A wire network of five cells at flux 2/5 per square

· 1 2 · · ·
· 3 3 3 3 3
4 3 3 3 · ·
· · 5 5 · ·

Equal digits mark the unit squares of one cell, and thin wires follow the cells' outlines. With f = 2/5 flux quanta per square, bound the lowest eigenvalue λ of (−i d/ds − a)², where a is the vector potential along a wire and junctions are Kirchhoff. In a superconductor, λ sets the Little–Parks shift of Tc.

Bounds are rounded outwards (lower ones down, upper ones up). Percentages come from the printed bounds.

From the picture's lower left corner, the junctions are at A(2, 4), B(1, 3), C(2, 3), D(3, 3), E(1, 2), F(1, 1), G(2, 1), H(4, 1). A ring of length P whose flux is δ from an integer costs at least (2πδ/P)². Share out each wire's kinetic energy among rings:

cells enclosed | wires | P | flux | level | share | share×level ≥
1 | AB AC BC | 4 | 2/5 | π²/25 | 1/4 | 0.0986
2 | AC AD CD | 4 | 2/5 | π²/25 | 1/4 | 0.0986
4 | EF EF′ | 4 | 2/5 | π²/25 | 1/4 | 0.0986
5 | GH GH′ | 6 | 4/5 | π²/225 | 1/2 | 0.0219
1, 3 | AB AC BE CD DH EF FG GH | 16 | 18/5 | π²/400 | 1/4 | 0.0061
3, 4 | BC BE CD DH EF′ FG GH | 16 | 18/5 | π²/400 | 1/4 | 0.0061
2, 3, 5 | AC AD BC BE DH EF FG GH′ | 18 | 22/5 | 4π²/2025 | 1/4 | 0.0048
3, 4, 5 | BC BE CD DH EF′ FG GH′ | 18 | 22/5 | 4π²/2025 | 1/4 | 0.0048

No wire's shares may exceed 1 in all, and each wire collects share×level from every ring through it. The phase θ is for later.

wire | cells beside it | ℓ | θ = 2πf∫x dy | share used | cost per probability
AB | 1 | 2 | −4π/5 | 1/2 | 0.0986 + 0.0061 = 0.1047
AC | 1, 2 | 1 | −8π/5 | 1 | 0.0986 + 0.0986 + 0.0061 + 0.0048 = 0.2081
AD | 2 | 2 | −12π/5 | 1/2 | 0.0986 + 0.0048 = 0.1034
BC | 1, 3 | 1 | 0 | 1 | 0.0986 + 0.0061 + 0.0048 + 0.0048 = 0.1143
BE | 3 | 1 | −4π/5 | 1 | 0.0061 + 0.0061 + 0.0048 + 0.0048 = 0.0218
CD | 2, 3 | 1 | 0 | 1 | 0.0986 + 0.0061 + 0.0061 + 0.0048 = 0.1156
DH | 3 | 7 | −8π | 1 | 0.0061 + 0.0061 + 0.0048 + 0.0048 = 0.0218
EF | 3, 4 | 1 | −4π/5 | 3/4 | 0.0986 + 0.0061 + 0.0048 = 0.1095
EF′ | 4 | 3 | 0 | 3/4 | 0.0986 + 0.0061 + 0.0048 = 0.1095
FG | 3 | 1 | 0 | 1 | 0.0061 + 0.0061 + 0.0048 + 0.0048 = 0.0218
GH | 3, 5 | 2 | 0 | 1 | 0.0219 + 0.0061 + 0.0061 = 0.0341
GH′ | 5 | 4 | 8π/5 | 1 | 0.0219 + 0.0048 + 0.0048 = 0.0315

The cheapest wire bounds the whole, so λ ≥ 0.0218, set by BE, DH and FG. From above, London's trial state has constant modulus. If its phase winds (0, 1, 3, 0, 1) times around the cells, its loop currents 2πj obey Kirchhoff's equations, with lengths as resistances and winding − flux as the source:

4j₁ − j₂ − j₃ = −2/5
−j₁ + 4j₂ − j₃ = 1 − 2/5
−j₁ − j₂ + 14j₃ − j₄ − 2j₅ = 3 − 16/5
−j₃ + 4j₄ = −2/5
−2j₃ + 6j₅ = 1 − 4/5

Thus j ≈ (−0.0711, 0.1289, −0.0134, −0.1034, 0.0289), and Σj×(right side) ≈ 0.1556. Times 4π², over the total length 26, this gives λ ≤ 0.2363. The windings (0, 0, 3, 0, 1) give the next-lowest value, 0.2634.

Solving on each wire gives an exact count. The levels below k² number Σ⌊kℓ/π⌋ plus the negative pivots of the Hermitian matrix with diagonal Σ cot kℓ and off-diagonals −Σexp(iθ)/sin kℓ.

Here every kℓ is below π, so only the pivots count.

k | pivots, A to H | count
0.2615 | 7.21, 8.65, 8.05, 3.46, 6.42, 7.21, 3.98, 0.00056 | 0
0.2616 | 7.20, 8.65, 8.04, 3.45, 6.42, 7.21, 3.97, −0.0018 | 1

The count gives 0.068382 ≤ λ ≤ 0.068435. The rings reach 32% of that upper bound, and London's exceeds it by 245%.

The three methods at this and other fields:

flux f | rings' bound, best shares | λ | London's bound | windings
1/12 | 0.0107 | 0.0213 to 0.0214 | 0.0217 | (0, 0, 1, 0, 0)
1/6 | 0.0331 | 0.0753 to 0.0754 | 0.0867 | (0, 0, 2, 0, 0)
1/4 | 0.0369 | 0.0928 to 0.0929 | 0.151 | (0, 0, 2, 0, 1)
1/3 | 0.0211 | 0.0886 to 0.0887 | 0.186 | (0, 0, 3, 0, 1)
2/5 | 0.0228 | 0.068382 to 0.068435 | 0.237 | (0, 1, 3, 0, 1)
5/12 | 0.0218 | 0.0646 to 0.0647 | 0.245 | (0, 1, 3, 0, 1)
1/2 | 0.0170 | 0.0510 to 0.0511 | 0.249 | (0, 1, 4, 0, 1)